The equation of state of the extended Hubbard model on a chain with four-rings and five sites per cell

Spin-½ electrons move on an infinite one-dimensional lattice with sites A, B, C, D and E in each cell. Each cell's bonds, with the far end's cell offset in brackets, are of two types:
  α: A–B, A–D, A–E, B–C, C–D, C–E
  β: A–C(1)
Coordination numbers are 4 for A and C, and 2 for B, D and E.

  H = Σ_bonds [−t T_ij + V n_i n_j] + Σ_sites U d_i,

with T_ij = Σ_σ (c†_iσ c_jσ + h.c.), n_i = n_i↑ + n_i↓ and d_i = n_i↑ n_i↓. Here t = 1, V = 1.5 and U = 3. Let e(n) be the ground-state energy per site at n electrons per site. What do bounds on it prove about the chemical potential, the charge gap at n = 2/5 and phase separation?

Bounds are rounded outwards (lower ones down, upper ones up). Percentages come from the printed numbers.

Lower bounds come from Anderson's argument. In a symmetry-averaged state equivalent terms have equal means, so one cell of H − μ Σ n_i has the same mean as any cluster operator h with the same total coefficient for each type of term. That mean is at least the lowest level of h over all particle numbers. The equivalent sites are A ~ C and B ~ D ~ E. The coefficients are optimized on the sites A0 B0 C0 C1, and then on A0 B0 A1 B1 C1 D1 E1 C2, there with T_ij and S_i·S_j allowed on further pairs (S_i the spin at i), in 13 s a point. Sites are named by position, so B1 is site B of cell 1. Upper bounds are from matrix-product states of bond dimension up to 56. The gap between the two is given relative to the energy that the upper bound gains over uncorrelated sites, filled at random so as to minimize just the on-site terms.

At n = 2/5, with sites numbered from 1 as listed, the coefficients on four sites, at μ = −1.12, round to
  h = −3.53 T_12 − 2.47 T_23 − T_14 + 5.13 d_1 + 1.13 d_3 − 0.26 d_4 + 9 d_2 + 5.03 n_1 n_2 + 3.97 n_2 n_3 + 1.5 n_1 n_4 + 1.18 n_1 + 0.69 n_3 + 0.37 n_4 + 3.36 n_2.
With 0, 1, 2, … electrons the lowest levels are about 0.00, −2.429, −2.423, −1.68, −0.30, 4.49, 12.99, 36.54, 68.20. The proved minimum gives e ≥ [−2.4288 − 1.12 × 2]/5 ≥ −0.9338. A separate certificate, not shown, has less rounded coefficients, and its own minimum over all particle numbers gives −0.9329.

The table's other lower bounds, including all those on 8 sites, come from separate certificates that are not shown. Unless stated otherwise, what follows uses the better lower bound in each row. Each certificate holds at every density, as a line of slope μ below e(n).
n | lower bound, 4 sites | lower bound, 8 sites | upper bound | uncorrelated sites | gap | the better bound's line
1/5 | −0.5992 | −0.5432 | −0.5172 | 0.0840 | 4.3% | −0.1176 − 2.128n
2/5 | −0.9329 | −0.7438 | −0.7255 | 0.3360 | 1.7% | −0.9926 + 0.622n
4/5 | −0.7186 | −0.0412 | −0.0333 | 1.3440 | 0.57% | −2.678 + 3.296n
1 | −0.1040 | 0.6578 | 0.6635 | 2.1000 | 0.40% | −2.8422 + 3.5n
6/5 | 1.1250 | 1.3619 | 1.3636 | 3.6240 | 0.075% | −5.0953 + 5.381n
8/5 | 5.1984 | 5.2360 | 5.2510 | 7.1760 | 0.78% | −16.6328 + 13.668n
9/5 | 8.0907 | 8.0994 | 8.1129 | 9.2040 | 1.2% | −20.9688 + 16.149n
Exactly, e(0) = 0 and e(2) = 11.4.

Since e is convex, its slopes on either side of n lie between those of any chords to a lower and a higher density. The best chords give:
  n = 1/5: μ ≥ (−0.5432 − 0)/0.2 ≥ −2.72 and μ ≤ (−0.7255 + 0.5432)/0.2 ≤ −0.91
  n = 2/5: μ ≥ (−0.7438 + 0.5172)/0.2 ≥ −1.14 and μ ≤ (−0.0333 + 0.7438)/0.4 ≤ 1.78
  n = 4/5: μ ≥ (−0.0412 + 0.7255)/0.4 ≥ 1.71 and μ ≤ (1.3636 + 0.0412)/0.4 ≤ 3.52
  n = 1: μ ≥ (0.6578 + 0.0333)/0.2 ≥ 3.45 and μ ≤ (1.3636 − 0.6578)/0.2 ≤ 3.53
  n = 6/5: μ ≥ (1.3619 − 0.6635)/0.2 ≥ 3.49 and μ ≤ (5.2510 − 1.3619)/0.4 ≤ 9.73
  n = 8/5: μ ≥ (5.2360 − 1.3636)/0.4 ≥ 9.68 and μ ≤ (8.1129 − 5.2360)/0.2 ≤ 14.39
  n = 9/5: μ ≥ (8.0994 − 5.2510)/0.2 ≥ 14.24 and μ ≤ (11.4 − 8.0994)/0.2 ≤ 16.51
The charge gap at n = 2/5, the jump of the slope, is at most 1.78 + 1.14 = 2.92. Chords cannot show that it is positive.

If two densities coexist, e is linear between them. That rules out these pairs, and any that enclose them:
  0 and 2/5: mixed with weights 1/2 and 1/2, they have energy at least −0.3719, but e(1/5) ≤ −0.5172;
  1/5 and 4/5: mixed with weights 2/3 and 1/3, they have energy at least −0.3759, but e(2/5) ≤ −0.7255;
  2/5 and 1: mixed with weights 1/3 and 2/3, they have energy at least 0.1906, but e(4/5) ≤ −0.0333;
  1 and 8/5: mixed with weights 2/3 and 1/3, they have energy at least 2.1838, but e(6/5) ≤ 1.3636;
  6/5 and 9/5: mixed with weights 1/3 and 2/3, they have energy at least 5.8535, but e(8/5) ≤ 5.2510;
  8/5 and 2: mixed with weights 1/2 and 1/2, they have energy at least 8.3180, but e(9/5) ≤ 8.1129.

At a given μ the density minimizes e − μn. A line a + sn and a trial value Φ of e − μn then require a + (s − μ)n ≤ Φ.
  At μ = 1.5 the state with n = 2/5 reaches −1.3255, so n ≥ (−1.3255 + 0.9926)/(0.622 − 1.5) ≥ 0.37 and n ≤ (−1.3255 + 2.6780)/(3.296 − 1.5) ≤ 0.76.
  At μ = 5 the state with n = 6/5 reaches −4.6364, so n ≥ (−4.6364 + 2.8422)/(3.5 − 5) ≥ 1.19 and n ≤ (−4.6364 + 5.0953)/(5.381 − 5) ≤ 1.21.
  At μ = 9 the state with n = 6/5 reaches −9.4364, so n ≥ (−9.4364 + 5.0953)/(5.381 − 9) ≥ 1.19 and n ≤ (−9.4364 + 16.6328)/(13.668 − 9) ≤ 1.55.
  At μ = 12.5 the state with n = 8/5 reaches −14.7490, so n ≥ (−14.7490 + 5.0953)/(5.381 − 12.5) ≥ 1.35 and n ≤ (−14.7490 + 16.6328)/(13.668 − 12.5) ≤ 1.62.